A one-dimensional cluster ABC with contact forces

The real line holds one particle A of mass 1, one particle B of mass 1 and one particle C of mass 4. H = Σpᵢ²/2mᵢ + Σgᵢⱼδ(xᵢ − xⱼ) over three pairs (ħ = 1), where g(AB) = −3, g(AC) = 1 and g(BC) = −4. Is ABC stable, and where is the bottom E of its spectrum?

Decimal bounds, including those on the margin of stability, are rounded outwards (lower ones down, upper ones up). Percentages come from the printed bounds.

A pair of reduced mass μ has the cusp exp(−κ|x|), with κ = −μg: κ(AB) = 3 × 1/2 = 3/2, κ(AC) = −1 × 4/5 = −4/5 and κ(BC) = 4 × 4/5 = 16/5. So AB is bound at −½ × 3/2 × 3 = −9/4 and BC is bound at −½ × 16/5 × 4 = −32/5.

Hall–Post: the internal kinetic energy is the sum of the pairs' relative ones with weights (mᵢ + mⱼ)/6, and each weight divides that pair's energy. Dropping the AC repulsion leaves E ≥ −(9/4)/(1/3) − (32/5)/(5/6) = −1443/100 = −14.4300.

Barta: E is at least the least Hψ/ψ of any positive ψ. The product ψ of the three cusps cancels every δ, and decays in each gap at the rate a = Σκ of the pairs spanning it. With vᵢ = −∂ᵢ ln ψ/mᵢ, the three orderings up to reflection have
ordering | a | v | Hψ/ψ = −Σ½mv² | probability
ABC | 7/10, 12/5 | −7/10, −17/10, 3/5 | −49/200 − 289/200 − 18/25 = −241/100 | 47/78
ACB | 7/10, 47/10 | −7/10, −1, 47/10 | −49/200 − 2 − 2209/200 = −1329/100 | 4/13
BAC | 47/10, 12/5 | −47/10, 23/10, 3/5 | −2209/200 − 529/200 − 18/25 = −1441/100 | 7/78
The least value, in BAC, proves E ≥ −1441/100 = −14.4100. The probabilities go as 1/Πa, and averaging gives E ≤ −1777/260 ≤ −6.8346.

The v need not be a gradient. Squaring ∂ᵢ + mᵢvᵢ proves E ≥ −max Σ½mv² whenever the separation speeds of two neighbours, before and after their exchange, add up to at least −2g: 6 for AB, −2 for AC and 8 for BC. The optimum rounds to this, with v reversed and negated in mirror images.
ordering | v | Σ½mv²
ABC | −2.55, −2.24, 1.2 | 8.64005
ACB | −0.71, −0.77, 3.79 | 8.6199
BAC | −3.45, 2.24, 0.3 | 8.64005
In ACB, for instance, AC has −0.06 − 1.94 = −2 with CAB and CB has 4.56 + 3.44 = 8 with ABC. Hence E ≥ −8.64005.

For an upper bound, let the rate in a gap depend freely on the two groups that it separates: a = 1.4 for A–BC, 4.2 for B–AC and 3.4 for C–AB.
ordering | probability, rounded to sum to 1 | v | Σ½mv² | contacts Σga
ABC | 0.4667 | −1.4, −2, 0.85 | 4.425 | −4.2 − 13.6 = −17.8
ACB | 0.3778 | −1.4, −0.7, 4.2 | 10.78 | 1.4 − 16.8 = −15.4
BAC | 0.1555 | −4.2, 0.8, 0.85 | 10.59 | −12.6 + 3.4 = −9.2
The unrounded entries give E ≤ −7.7715, and sums of 3, 8 and 24 such functions give −7.8904, −8.0011 and −8.0126 (0.59 s).

Against E ≤ −8.0126, relative gaps are 80% for Hall–Post, 80% for Barta and 7.7% for the unrounded v, whose bound is −8.6316 (7 ms). Dropping the AC repulsion lowers that to −9.535. Uncertified, the optimum's multipliers (and the trial state) give probability 0.333 (0.424) to ABC, 0.421 (0.406) to ACB and 0.246 (0.170) to BAC, while ⟨δ⟩ is 1.70 (1.42) for AB, 0.60 (0.98) for AC and 3.19 (3.19) for BC.

Thresholds are −32/5 for A + BC, −9/4 for C + AB and 0 for B + AC. So ABC is stable, by at least 1.6126 and at most 2.2316, against A + BC.